Magnetization steps of spins 1/2 on a polyhedron of 14 triangles and 6 pentagons

All 18 sites have spin s = 1/2. H = Σ J Sᵢ·Sⱼ over 36 bonds:
J = 1 on the path 1–2–…–18, 1–5, 1–9, 2–4, 2–5, 3–8, 4–6, 7–9, 7–10, 7–12, 8–11, 8–12, 9–11, 10–12, 10–15, 11–17, 13–18, 14–16, 14–18, 16–18
Bound the lowest energy E(S) of each total spin. With M the total Sᶻ, which M are provably the ground state's in H − hM?

Bounds on E(S) are rounded outwards (lower ones down, upper ones up), and the largest ε is rounded up. Gaps, steps and percentages come from the printed numbers.

The polarized state has E(9) = 36×0.25 = 9. A magnon Σ uᵢS⁻ᵢ lowers this by ε if εuᵢ = Σⱼ J sⱼ(uᵢ − uⱼ). Here Σⱼ J sⱼ is 1.5 on {1,3,6,13,15,17}, 2 on {2,4,5,14,16,18} and 2.5 on {7…12}, which leads to ε(ε − 2)(ε − 5/2)²(ε² − 3ε + 1/2)(ε² − 3ε + 3/2)(ε² − 4ε + 13/4)²(ε³ − (15/2)ε² + (69/4)ε − 93/8)² = 0. The largest ε is the top root of ε³ − (15/2)ε² + (69/4)ε − 93/8, just under 3.631 (2-fold). Magnons are bosons whose hard cores and SᶻSᶻ repulsion (J > 0) only raise the energy, so E(9 − k) ≥ 9 − 3.631k, and ε is the saturation field.

For S = 5, split H − 3M into solvable pieces, whose minima add up to a lower bound. S(A) sums the spins on the sites A, and a ⊗ b → c gives the sizes of two spins and of their sum. M′ is a piece's own M:
  S₁·S₉ − M′ is least at 1/2 ⊗ 1/2 → 0: −0.75 − 1×0 = −0.75; likewise S₃·S₈, S₆·S₇, S₁₀·S₁₅, S₁₁·S₁₇ and S₁₂·S₁₃
  0.5 S(1,2,5)² − 1.5M′ is least at spin 1/2: 0.5×0.75 − 1.5×(1/2) = −0.375; likewise S(2,3,4)², S(4,5,6)², S(13,14,18)², S(14,15,16)² and S(16,17,18)²
  0.25 S(7,8,9)² − 0.5M′ is least at spin 1/2: 0.25×0.75 − 0.5×(1/2) = −0.0625; likewise S(10,11,12)²
  0.25 S(7,8,12)² − 0.5M′ is least at spin 1/2: 0.25×0.75 − 0.5×(1/2) = −0.0625; likewise S(7,9,10)², S(7,10,12)², S(8,9,11)², S(8,11,12)² and S(9,10,11)²
Bonds in several pieces get their full J: 2×0.5 = 1 on 7–8, 7–10 (and bonds equivalent by symmetry). The pieces' fields total 1.5 + 1 = 2.5 on 1, 3, 6, 13, 15, 17; 2×1.5 = 3 on 2, 4, 5, 14, 16, 18; 1 + 4×0.5 = 3 on 7…12. The field missing on single spins costs at most 6×0.5×(1/2) = 1.5. Subtract the squares' s(s+1) terms, 11.25. The sum is −6×0.75 − 6×0.375 − 2×0.0625 − 6×0.0625 − 1.5 − 11.25 = −20, so at M = S, E(S) ≥ −20 + 3S.

A moment bound minimizes ⟨H⟩ requiring only ⟨O†O⟩ ≥ 0 for spin polynomials O of a given degree, and that S² acts as S(S+1) in the moments used. From degree 2 it also uses two facts about a sector's lowest state: ⟨[H, Sᵢ·Sⱼ×Sₖ]⟩ = 0, and ⟨[O, [H, O]]⟩ ≥ 0 for O = Σ c Sᵢ·Sⱼ. At S = 5 the sizes are 21 (<0.1 s) and 867 (3 s) moments. Certified bounds on E(S), with the pieces retuned for each S:
S | multiplets | magnons ≥ | pieces ≥ | degree 1 ≥ | degree 2 ≥ | trial ≤
8 | 17 | 5.369 | 5.000 | −3.744 | 5.332 | 5.370
7 | 135 | 1.738 | 1.000 | −6.486 | 2.167 | 2.462
6 | 663 | −1.893 | −2.000 | −8.865 | −0.705 | −0.270
5 | 2244 | −5.524 | −5.000 | −10.883 | −3.210 | −2.770
4 | 5508 | −9.155 | −7.750 | −12.543 | −5.301 | −4.767
3 | 9996 | −12.786 | −10.000 | −13.850 | −6.964 | −6.437
2 | 13,260 | −16.417 | −11.400 | −14.812 | −8.173 | −7.673
1 | 11,934 | −20.048 | −12.000 | −15.441 | −8.867 | −8.407
0 | 4862 | −23.679 | −12.000 | −15.751 | −9.067 | −8.739

Relative to the spectrum's width, about 9 + 8.739 = 17.739, the worst gaps to the trial energies are 84% for magnons (at S = 0), 21% for pieces (at S = 2), 51% for degree 1 (at S = 8) and 3.0% for degree 2 (at S = 4).

M = S is lowest wherever its trial energy − hS is below the lower bound − hS′ of every other spin S′. That proves these steps below saturation:
  M = 8 between h = 5.37 − 2.167 = 3.203 and 9 − 5.37 = 3.63
This, at 8/9 of the full M, spans 12% of the saturation field. The table leaves M = 0, 1, 2, 3, 4, 5, 6 and 7 undecided.